Three charges in a plane: a lower bound from the local energy, built term by term

Particles 1, 2 and 3 move in the xy plane with masses 1, 0.25 and 0.25 and charges −1, −2 and 4, and their centre of mass is at rest. The distances of 1 and 2 from 3 are a and b, and from each other u. Throughout, ∇² stands for Σ∇ᵢ²/mᵢ and ∇f·∇g for Σ∇ᵢf·∇ᵢg/mᵢ, summed over the moving particles. E is the ground-state energy. In units with ħ = 1, in which the Coulomb energy of unit charges at unit distance is 1,
  H = −∇²/2 + V, with V = −4/a − 8/b + 2/u.
A large variational calculation gives E ≈ −19.3238 (computed), and the continuum starts at −16. The task is to prove a lower bound without a basis set.

The configurations are |a − b| ≤ u ≤ a + b. The cosines of the triangle's angles at 1, 2 and 3 are c₁ = (a² + u² − b²)/(2au), c₂ = (b² + u² − a²)/(2bu) and c = (a² + b² − u²)/(2ab). The lowest state is unique and has no nodes, so it is a function of a, b and u. With Δ = ∇²,
  |∇a|² = 5, |∇b|² = 8, |∇u|² = 5, ∇a·∇b = 4c, ∇a·∇u = c₁, ∇b·∇u = 4c₂, Δa = 5/a, Δb = 8/b, Δu = 5/u.

The local energy of φ = exp(−S) is
  W = Hφ/φ = V + ΔS/2 − |∇S|²/2.
For any state ψ of this form, integration by parts gives ⟨ψ|H − W|ψ⟩ = ∫|∇ψ − ψ∇φ/φ|²/2 ≥ 0, so E ≥ inf W (Barta's inequality). Here S must be finite inside the region. It may have cusps, but no kink across a surface, which would add a delta function to W. W is concave in the coefficients of S, so optimizing them is a convex problem with one constraint for each configuration, and only a few constraints are active. Adding a multiple of f to S changes W at the rate Δf/2 − ∇S·∇f. It can raise the best bound by at most its coefficient times the sum of these rates, weighted by the active constraints' Lagrange multipliers. Limits are for ε → 0⁺. Where W diverges, the constraint is that its leading coefficient is not negative, and the rates are those of that coefficient. The rates use the printed coefficients. Multipliers and optimized values are only computed. The multipliers add up to 1, apart from those where W diverges, and negligible ones are left out. “Proved” means that W ≥ the bound, with its denominators cleared, was verified rigorously for all configurations by Bernstein subdivision. Proved bounds are rounded down, and the gaps and their percentages come from the bounds and E as printed.

Start with S = αa + βb + γu, for which
  W = (5α − 8)/(2a) + 4(β − 2)/b + (5γ + 4)/(2u) − 5α²/2 − 4β² − 5γ²/2 − 4αβc − αγc₁ − 4βγc₂.
With γ = 0, β = 2 and α = 1.6, E ≥ −35.2 is proved, which leaves a gap of 16 to the computed E.
At the optimum, the active constraints are:
  (1) a = 0.5, b = 1/ε + 0.5, u = 1/ε (particle 2 far away, in line on the same side of 3): W → −5α²/2 − 4αβ + αγ − 4β² − 4βγ − 5γ²/2 + 5α − 8, multiplier 0.5
  (2) a = 1/ε + 0.5, b = 0.5, u = 1/ε (particle 1 far away, in line on the same side of 3): W → −5α²/2 − 4αβ − αγ − 4β² + 4βγ − 5γ²/2 + 8β − 16, multiplier 0.5
  (3) a = ε, b = 0.5 + ε, u = 0.5 (particle 1 at 3, in line on the same side of 3): εW → 5α/2 − 4, multiplier 5.4
  (4) a = 0.5 + ε, b = ε, u = 0.5 (particle 2 at 3, in line on the same side of 3): εW → 4β − 8, multiplier 4.6
Constraint (1) lies on a = ℓ, b = 1/ε + ℓ, u = 1/ε for some ℓ, where
  W → (5α − 8)/(2ℓ) − 5(α + 0.8β − 0.2γ)²/2 − 12(β + γ)²/5.

Each new term comes from a scan of simple ones, with constants sized from the variational wave function. Every candidate in turn is added, with all the coefficients roughly optimized, and one is picked by how much of the gap it closes, with a penalty for a long Δf. The other candidates shown are sampled afterwards, favouring those that gain, but leaving out any that beat it or nearly tie. Pairs of the candidates shown are tried too, though some may be skipped. A pair is kept only if it looks clearly better than those tried that include the term picked and have no tiny coefficient. The search also tries dropping a term that it added earlier, or changing any constant in it. These tries are reported only when they are adopted.

Round 1. About 170 candidates are tried for a term δf, including these:
  f = b²/(2 + a + b + u), Δf = 32/(2 + a + b + u) − 5b²/(a(2 + a + b + u)²) − 5b²/(u(2 + a + b + u)²) − 8b(5 + 2c + 2c₂)/(2 + a + b + u)² + 4b²(9 + 4c + c₁ + 4c₂)/(2 + a + b + u)³.
  f = b²/(a + u), Δf = 32/(a + u) − 5b²/(a(a + u)²) − 5b²/(u(a + u)²) − 16b(c + c₂)/(a + u)² + 4b²(5 + c₁)/(a + u)³.
  f = (a − b)²/(3 + a + b)³, Δf = 10(a − b)/(a(3 + a + b)³) − 16(a − b)/(b(3 + a + b)³) + 2(13 − 8c)/(3 + a + b)³ − 15(a − b)²/(a(3 + a + b)⁴) − 24(a − b)²/(b(3 + a + b)⁴) + 36(a − b)/(3 + a + b)⁴ + 12(13 + 8c)(a − b)²/(3 + a + b)⁵.
  f = bu/(2 + a + b + u), Δf = 5b/(u(2 + a + b + u)) + 8u/(b(2 + a + b + u)) + 8c₂/(2 + a + b + u) − 5bu/(a(2 + a + b + u)²) − b(15 + 2c₁ + 8c₂)/(2 + a + b + u)² − 8u(3 + c + c₂)/(2 + a + b + u)² + 4bu(9 + 4c + c₁ + 4c₂)/(2 + a + b + u)³.
The rates are left out, because not all their weighted sums are reliable.
With all the coefficients optimized again:
  f | best δ | bound
  b²/(2 + a + b + u) | −1.3 | −31.2
  b²/(a + u) | −0.19 | −32.4
  (a − b)²/(3 + a + b)³ | no gain (meaning under about 1% of what is left to gain)
  bu/(2 + a + b + u) | no gain
Keep b²/(2 + a + b + u), so that S = αa + βb + γu + δb²/(2 + a + b + u).
With δ = −1.3, γ = 1.2, β = 2.01 and α = 1.6, E ≥ −31.3 is proved, which leaves a gap of 12.
At the optimum, the active constraints are:
  (1) a = 1/ε² + 1/ε, b = 1/ε, u = 1/ε² (both far away, in line on the same side of 3): W → −5α²/2 − 4αβ − αγ − 4β² + 4βγ − 5γ²/2, multiplier 0.62
  (2) a = 3.856, b = 0.076, u = 3.78 (in line on the same side of 3): multiplier 0.34
  (3) a = 1/ε, b = 2/ε, u = 1/ε (both far away, in line on the same side of 3): W → −5α²/2 − 4αβ + αγ − 2αδ − 4β² − 4βγ − 4βδ − 5γ²/2 − 2γδ − δ², multiplier 0.04
  (4) a = ε², b = ε + ε², u = ε (both at 3, in line on the same side of 3): ε²W → 5α/2 − 4, multiplier 6.7

Round 2. About 170 candidates are tried for a term ηf, including these:
  f = ln(0.1 + a + b − u), Δf = 5/(a(0.1 + a + b − u)) + 8/(b(0.1 + a + b − u)) − 5/(u(0.1 + a + b − u)) − 2(9 + 4c − c₁ − 4c₂)/(0.1 + a + b − u)².
  f = (u − a)/(0.5 + a + u), Δf = 2(5 + 30a + 30u + 32a² + 8b² + 32u²)(a − u)/(au(1 + 2a + 2u)³).
  f = a²/(0.5 + b + u), Δf = 20/(0.5 + b + u) − 8a²/(b(0.5 + b + u)²) − 5a²/(u(0.5 + b + u)²) − 4a(4c + c₁)/(0.5 + b + u)² + 2a²(13 + 8c₂)/(0.5 + b + u)³.
  f = ln(5 + b + u), Δf = 8/(b(5 + b + u)) + 5/(u(5 + b + u)) − (13 + 8c₂)/(5 + b + u)².
  f = (b − u)/(2 + a), Δf = 8/(b(2 + a)) − 5/(u(2 + a)) − 5(b − u)/(a(2 + a)²) + 2(c₁ − 4c)/(2 + a)² + 10(b − u)/(2 + a)³.
  f = ln(0.5 + a + b − u), Δf = 5/(a(0.5 + a + b − u)) + 8/(b(0.5 + a + b − u)) − 5/(u(0.5 + a + b − u)) − 2(9 + 4c − c₁ − 4c₂)/(0.5 + a + b − u)².
  f = (u − a)/(5 + a + u), Δf = (125 + 75a + 75u + 8a² + 2b² + 8u²)(a − u)/(au(5 + a + u)³).
With all the coefficients optimized again:
  f | rates at (1), (2), (3), (4) | weighted sum | best η | bound
  ln(0.1 + a + b − u) | 0, −180, 0, 25 | 110 | 0.0043 | −30.9
  (u − a)/(0.5 + a + u) | 0, 2.1, 0, −5 | −33 | −0.48 | −26.1
  a²/(0.5 + b + u) | −17, −58, −4.6, 0 | −30 | −0.35 | −27.0
  ln(5 + b + u) | 0, 4.0, 0, 0 | 1.4 | 0.36 | −31.1
  (b − u)/(2 + a) | 0, 3.9, 0, 0 | 1.3 | no gain
  ln(0.5 + a + b − u) | 0, −11, 0, 5 | 30 | no gain
  (u − a)/(5 + a + u) | 0, 1.4, 0, −0.5 | −2.9 | −2.1 | −28.0
Keep (u − a)/(0.5 + a + u), so that S = αa + βb + γu + δb²/(2 + a + b + u) + η(u − a)/(0.5 + a + u).
With η = −0.5, δ = −2.3, γ = 1.1, β = 2.16 and α = 1.04, E ≥ −26.2 is proved, which leaves a gap of 6.9.
At the optimum, the active constraints are:
  (1) a = 0.839, b = 0.169, u = 0.734 (47° apart as seen from 3): multiplier 0.69
  (2) a = 0.11, b = 0.56, u = 0.45 (in line on the same side of 3): multiplier 0.25
  (3) a = 1/ε², b = 1/ε, u = 1/ε² + 1/ε (both far away, in line on opposite sides of 3): W → −5α²/2 + 4αβ − αγ − 4β² − 4βγ − 5γ²/2, multiplier 0.06
  (4) a = ε, b = 8 + ε, u = 8 (particle 1 at 3, in line on the same side of 3): εW → 5α/2 − 40δ/81 − 165η/289 − 4, multiplier 1.7

Round 3. About 170 candidates are tried for a term ζf, including these:
  f = ab/(a + b + u), Δf = (4a⁴ − 8a³b + 8a³u + 8a²u² − 2ab³ − 8abu² + b⁴ + 5b³u + 8b²u² − 4u⁴)/(abu(a + b + u)²).
  f = ln(2 + a + b + u), Δf = 5/(a(2 + a + b + u)) + 8/(b(2 + a + b + u)) + 5/(u(2 + a + b + u)) − 2(9 + 4c + c₁ + 4c₂)/(2 + a + b + u)².
  f = (a − b)/(2 + u), Δf = 5/(a(2 + u)) − 8/(b(2 + u)) − 5(a − b)/(u(2 + u)²) + 2(4c₂ − c₁)/(2 + u)² + 10(a − b)/(2 + u)³.
  f = ln(0.5 + a + b + u), Δf = 5/(a(0.5 + a + b + u)) + 8/(b(0.5 + a + b + u)) + 5/(u(0.5 + a + b + u)) − 2(9 + 4c + c₁ + 4c₂)/(0.5 + a + b + u)².
  f = b(u − a)/(0.5 + a + u).
  f = ab/(0.5 + a + b), Δf = 8a/(b(0.5 + a + b)) + 5b/(a(0.5 + a + b)) + 8c/(0.5 + a + b) − 8a(3 + c)/(0.5 + a + b)² − b(15 + 8c)/(0.5 + a + b)² + 2ab(13 + 8c)/(0.5 + a + b)³.
With all the coefficients optimized again:
  f | rates at (1), (2), (3), (4) | weighted sum | best ζ | bound
  ab/(a + b + u) | 1.5, 3.6, −8.8, 1.3 | 3.6 | 0.78 | −24.1
  ln(2 + a + b + u) | −1.0, −4.2, 0, 0.14 | −1.5 | −0.18 | −26.0
  (a − b)/(2 + u) | −6.3, 10, 0, 0.25 | −1.4 | −0.43 | −25.7
  ln(0.5 + a + b + u) | −2.5, −11, 0, 0.15 | −4.2 | −0.089 | −25.8
  b(u − a)/(0.5 + a + u) | −1.8, −13, 0, −4.6 | −12 | −0.66 | −23.3
  ab/(0.5 + a + b) | 0.73, 2.9, −18, 2.4 | 4.2 | 0.24 | −25.5
Keep b(u − a)/(0.5 + a + u), so that S = αa + βb + γu + δb²/(2 + a + b + u) + η(u − a)/(0.5 + a + u) + ζb(u − a)/(0.5 + a + u).
With ζ = −0.66, η = −0.4, δ = −1.6, γ = 0.9, β = 2.04 and α = 0.8, E ≥ −23.5 is proved, which leaves a gap of 4.2.
At the optimum, the active constraints are:
  (1) a = 0.177, b = 0.497, u = 0.32 (in line on the same side of 3): multiplier 0.59
  (2) a = 0.63, b = 0.122, u = 0.656 (97° apart as seen from 3): multiplier 0.4
  (3) a = 1/ε, b = 1/ε², u = 1/ε² + 1/ε (both far away, in line on opposite sides of 3): multiplier 0.01
  (4) a = ε², b = ε + ε², u = ε (both at 3, in line on the same side of 3): ε²W → 5α/2 − 5η − 4, multiplier 0.3

Round 4. About 170 candidates are tried for a term κf, including these:
  f = u²/(0.3 + u), Δf = 20/(0.3 + u) − 25u/(0.3 + u)² + 10u²/(0.3 + u)³.
  f = u²/(a + b), Δf = 20/(a + b) − 5u²/(a(a + b)²) − 8u²/(b(a + b)²) − 4u(c₁ + 4c₂)/(a + b)² + 2u²(13 + 8c)/(a + b)³.
  f = ln(1 + b²), Δf = 32/(1 + b²)².
  f = ln(0.5 + a² + u²), Δf = 16(5 + 4a² + b² + 4u²)/(1 + 2a² + 2u²)².
  f = (a − b)²/(0.3 + u), Δf = 10(a − b)/(a(0.3 + u)) − 16(a − b)/(b(0.3 + u)) + 2(13 − 8c)/(0.3 + u) − 5(a − b)²/(u(0.3 + u)²) + 4(4c₂ − c₁)(a − b)/(0.3 + u)² + 10(a − b)²/(0.3 + u)³.
With all the coefficients optimized again:
  f | rates at (1), (2), (3), (4) | weighted sum | best κ | bound
  u²/(0.3 + u) | 3.5, −2.0, −9.7, 0 | 1.2 | 0.70 | −22.6
  u²/(a + b) | 15, −3.3, −9.7, −2.5 | 6.7 | 0.16 | −22.8
  ln(1 + b²) | −5.4, 12, 0, 0 | 1.6 | 0.10 | −23.2
  ln(0.5 + a² + u²) | 15, −1.8, 0, 0 | 8.1 | 0.28 | −21.5
  (a − b)²/(0.3 + u) | −11, −2.3, 43, 0 | −7.0 | −0.031 | −23.2
Keep ln(0.5 + a² + u²), so that S = αa + βb + γu + δb²/(2 + a + b + u) + η(u − a)/(0.5 + a + u) + ζb(u − a)/(0.5 + a + u) + κ ln(0.5 + a² + u²).
With κ = 0.3, ζ = −0.64, η = −0.63, δ = −1.4, γ = 0.6, β = 2.06 and α = 0.34, E ≥ −21.6 is proved, which leaves a gap of 2.3.
The search went further, but those steps are left out, as each gained little or was not proved.

In all, S = 0.34a + 2.06b + 0.6u − 1.4b²/(2 + a + b + u) − 0.63(u − a)/(0.5 + a + u) − 0.64b(u − a)/(0.5 + a + u) + 0.3 ln(0.5 + a² + u²)
gives E ≥ −21.6. The gap is 14% of the first one, and 68% of the binding energy. Optimized, all the terms give −21.5, and leaving out one that was added earlier would give:
  without b²/(2 + a + b + u): −31.5
  without (u − a)/(0.5 + a + u): −31.1
  without b(u − a)/(0.5 + a + u): −26.0